Particular solutions in a notched hexagon

The vertices are A(0, 0), B(5, 0), C(3, 2), D(6, 1), E(3, 4) and F(2, 4), anticlockwise. Enclose the lowest eigenvalues of the continuum −∇² with hard walls.

Bounds are rounded outwards (lower ones down, upper ones up), and the relative error ε is rounded up.

In polar coordinates about a corner, with θ = 0 on the next side and continuous across the polygon, write [ν] = J_ν(1.55r) sin νθ. If ν is a multiple of 180°/angle, this vanishes on both adjacent sides. The sum u of the terms below solves −∇²u = 1.55²u exactly, and is fitted to be small on the walls. Every fit starts from an accurate finite-element estimate of the level.

corner | angle | terms | r, θ at (2, 1.5) | value there
A | 63.43° | 0.27[2.838] | 2.500, 36.9° | 0.1147
B | 45° | −0.25[4] | 3.354, 18.4° | −0.0956
C | 333.43° | 1.16[0.540] − 0.75[1.080] + 0.25[1.620] + 0.34[2.159] − 0.66[2.699] + 0.14[3.239] + 0.78[3.779] − 0.64[4.319] | 1.118, 225.0° | 1.1553
D | 26.57° | 0.81[6.776] | 4.031, 37.9° | −0.1407
E | 135° | 0.25[4/3] + 0.06[8/3] − 0.04[4] | 2.693, 68.2° | 0.0211
F | 116.57° | −0.29[1.544] − 0.02[3.088] | 2.500, 26.6° | −0.0557

side | u at its midpoint, corner by corner | proved bound on its size along the side
AB | −0.072 + 0.076 − 0.062 + 0.072 = 0.014 | 0.028
BC | −0.0108 − 0.0029 − 0.0628 + 0.0840 = 0.0075 | 0.012
CD | −0.0573 + 0.0166 − 0.0331 + 0.0770 = 0.0032 | 0.0085
DE | −0.078 + 0.049 + 0.010 + 0.006 = −0.013 | 0.027
EF | −0.019 + 0.015 − 0.075 + 0.110 = 0.031 | 0.032
FA | −0.042 + 0.232 − 0.200 + 0.013 = 0.003 | 0.028

On the disc of radius 1.1 about (2, 1.5), the angular mean of u is 0.999 J₀(1.55r), whose square integrates to 0.999²π×1.1²(J₀² + J₁²), with J₀ = 0.395 and J₁ = 0.578 at the rim. So ‖u‖ ≥ 1.36. Then ε = (wall maximum)√area/‖u‖ ≤ 0.032√13/1.36 ≤ 0.085, and Moler–Payne puts a level between 1.55²/(1 ± ε), in [2.21, 2.63]. It is λ₁, since finite elements prove λ₂ ≥ 3.94. Longer sums, with the wavenumber refitted, give:

terms | relative error ε | lower | upper | time
24 | 0.051 | 2.29 | 2.55 | 0.3 s
32 | 0.0020 | 2.4156 | 2.4253 | 0.4 s
40 | 0.00054 | 2.4191 | 2.4218 | 0.4 s
48 | 9.6×10⁻⁵ | 2.42022 | 2.42070 | 0.5 s

With one corner left out and all 40 terms placed at the others, ε is useless without C (ν = 0.540), 0.014 without E (ν = 4/3), 0.0085 without F (ν = 1.544), 0.00056 without B (ν = 4), 0.00051 without D (ν = 6.776) and 0.00048 without A (ν = 2.838).

Higher levels are enclosed in the same way, and numbered by finite-element bounds on their neighbours.

level | the one before ≤ | the next ≥ | ε, 48 terms | enclosure
2 | 2.43 | 5.88 | 0.00021 | 3.9980 to 3.9998
3 | 4.00 | 6.77 | 0.00013 | 5.9568 to 5.9584
4 | 5.96 | 8.44 | 0.00077 | 6.862 to 6.874